Classical Heisenberg spins on the two-leg ladder, with J₁, J₁′, J₂ and J₄

The infinite two-leg ladder consists of the integer points (x, y) with y = 0 or 1, with metric R² = x² + y². Each site has a classical unit vector S in three dimensions, and H = Σ J Sᵢ·Sⱼ, counting each pair once, with couplings labelled by symmetry class.

class | R² | example | pairs per site
1 | 1 | (0,0) to (1,0) | 1
1′ | 1 | (0,0) to (0,1) | 1/2
2 | 2 | (0,0) to (1,1) | 1
4 | 5 | (0,0) to (2,1) | 1

Bound the ground-state energy per site, E₀, for (J₁, J₁′, J₂, J₄) = (3, 2, 1, 2), (4, −4, −1, 1), (−5, 5, −3, 1) and (2, 2, 2, 1).

Upper bounds given as decimals are rounded up. Gaps come from the printed bounds.

The Luttinger–Tisza method relaxes |S| = 1 on every site to ⟨|S|²⟩ = 1 on average. The energy is then a quadratic form in Fourier modes, so E₀ ≥ min λ(k), where λ is the lowest eigenvalue of Λ = ½ Σ J e^(ik·r), summed over the separations r from one sublattice to another. Here k·r = ux, and the sublattices are those of (0,0) and (0,1). The nonzero upper entries are
Λ₁₁ = Λ₂₂ = J₁ cos u
Λ₁₂ = (1/2)J₁′ + J₂ cos u + J₄ cos 2u

Symmetric points of the zone, with some exact eigenvalues, are:
k₁ = 0°: (2J₁ − J₁′ − 2J₂ − 2J₄)/2, (2J₁ + J₁′ + 2J₂ + 2J₄)/2
k₂ = 180°: (2J₂ − 2J₁ − J₁′ − 2J₄)/2, (J₁′ + 2J₄ − 2J₁ − 2J₂)/2

For (3, 2, 1, 2), in terms of each class's mean C = ⟨Sᵢ·Sⱼ⟩, the energy per site is E = 3C₁ + C₁′ + C₂ + 2C₄ ≥ −7. A squared sum of the spins a, b, c, … of a cluster is never negative, and averaging it over the cluster's symmetry images constrains these means. Brackets give the classes of its pairs.
On the triangle a (0,0), b (1,0), c (2,1) [ab in class 1; bc in 2; ac in 4], ⟨|2a + b + c|²⟩ = 6 + 4C₁ + 2C₂ + 4C₄, so L₁ = 3 + 2C₁ + C₂ + 2C₄ ≥ 0. So E + 5 = L₁ + (1 + C₁) + (1 + C₁′) ≥ 0.
In floating point, λ = −1, −5 at the symmetric points. The least found is −5, at k₂.
Collinear spins at azimuth k·r + φ on the site at r (one φ for each sublattice), with k = 180°, φ = (0°, 180°), all at polar angle 90° (as whenever none is given), have C = (−1, −1, 1, −1) and E = −5. So E₀ = −5. Relative to the size of the upper bound, the gaps were 40% (bonds) and 0 (squares). The lower bound used only ⟨|S|²⟩ = 1, so it holds for every mode. The uniform mode has eigenvalue 7, so at magnetization M, E ≥ −5 + 12M², and a field h ≥ 24, which adds −hM, saturates the spins.

For (4, −4, −1, 1), E = 4C₁ − 2C₁′ − C₂ + C₄ ≥ −8.
On the square a (0,0), b (1,0), c (0,1), d (1,1) [ab, cd in 1; ac, bd in 1′; ad, bc in 2], ⟨|a + b − c − d|²⟩ = 4 + 4C₁ − 4C₁′ − 4C₂, so L₂ = 1 + C₁ − C₁′ − C₂ ≥ 0.
On the parallelogram a (−1,0), b (0,0), c (0,1), d (1,1) [ab, cd in 1; bc in 1′; ac, bd in 2; ad in 4], L₃ = ⟨|2a + 2b + c + 2d|²⟩ = 13 + 12C₁ + 4C₁′ + 12C₂ + 8C₄ ≥ 0. So E + 33/8 = (5/2)L₂ + (1/8)L₃ ≥ 0.
Here λ = 2, −4 at the symmetric points. The least found is −33/8, at k = 138.6°.
Coplanar spins with k = 138.6°, φ = (0°, 0°) have C = (−0.75011107, 1, −0.75011107, 0.12533323) and E ≤ −4.1249. So −33/8 ≤ E₀ ≤ −4.1249. The gaps were 94% (bonds) and 0.0024% (squares, at the level of rounding).

For (−5, 5, −3, 1), E = −5C₁ + (5/2)C₁′ − 3C₂ + C₄ ≥ −23/2.
On the sites of L₁, ⟨|2a − b + c|²⟩ = 6 − 4C₁ − 2C₂ + 4C₄, so L₄ = 3 − 2C₁ − C₂ + 2C₄ ≥ 0.
On the sites of L₂, ⟨|a − b + c − d|²⟩ = 4 − 4C₁ + 4C₁′ − 4C₂, so L₅ = 1 − C₁ + C₁′ − C₂ ≥ 0. So E + 11/2 = (1/2)L₄ + (5/2)L₅ + (3/2)(1 − C₁) ≥ 0.
Here λ = −11/2, −3/2 at the symmetric points. The least found is −11/2, at k₁.
Collinear spins with k = 0°, φ = (0°, 180°) have C = (1, −1, −1, −1) and E = −11/2. So E₀ = −11/2. The gaps were 109% (bonds) and 0 (squares).

For (2, 2, 2, 1), E = 2C₁ + C₁′ + 2C₂ + C₄ ≥ −6.
On the sites of L₃, ⟨|a + b + c + d|²⟩ = 4 + 4C₁ + 2C₁′ + 4C₂ + 2C₄, so L₆ = 2 + 2C₁ + C₁′ + 2C₂ + C₄ ≥ 0. So E + 2 = L₆ ≥ 0.
Here λ = −2, −2 at the symmetric points. The least found is −2, at k₁ and k₂.
Collinear spins with k = 0°, φ = (0°, 180°) have C = (1, −1, −1, −1) and E = −2. So E₀ = −2. The gaps were 200% (bonds) and 0 (squares).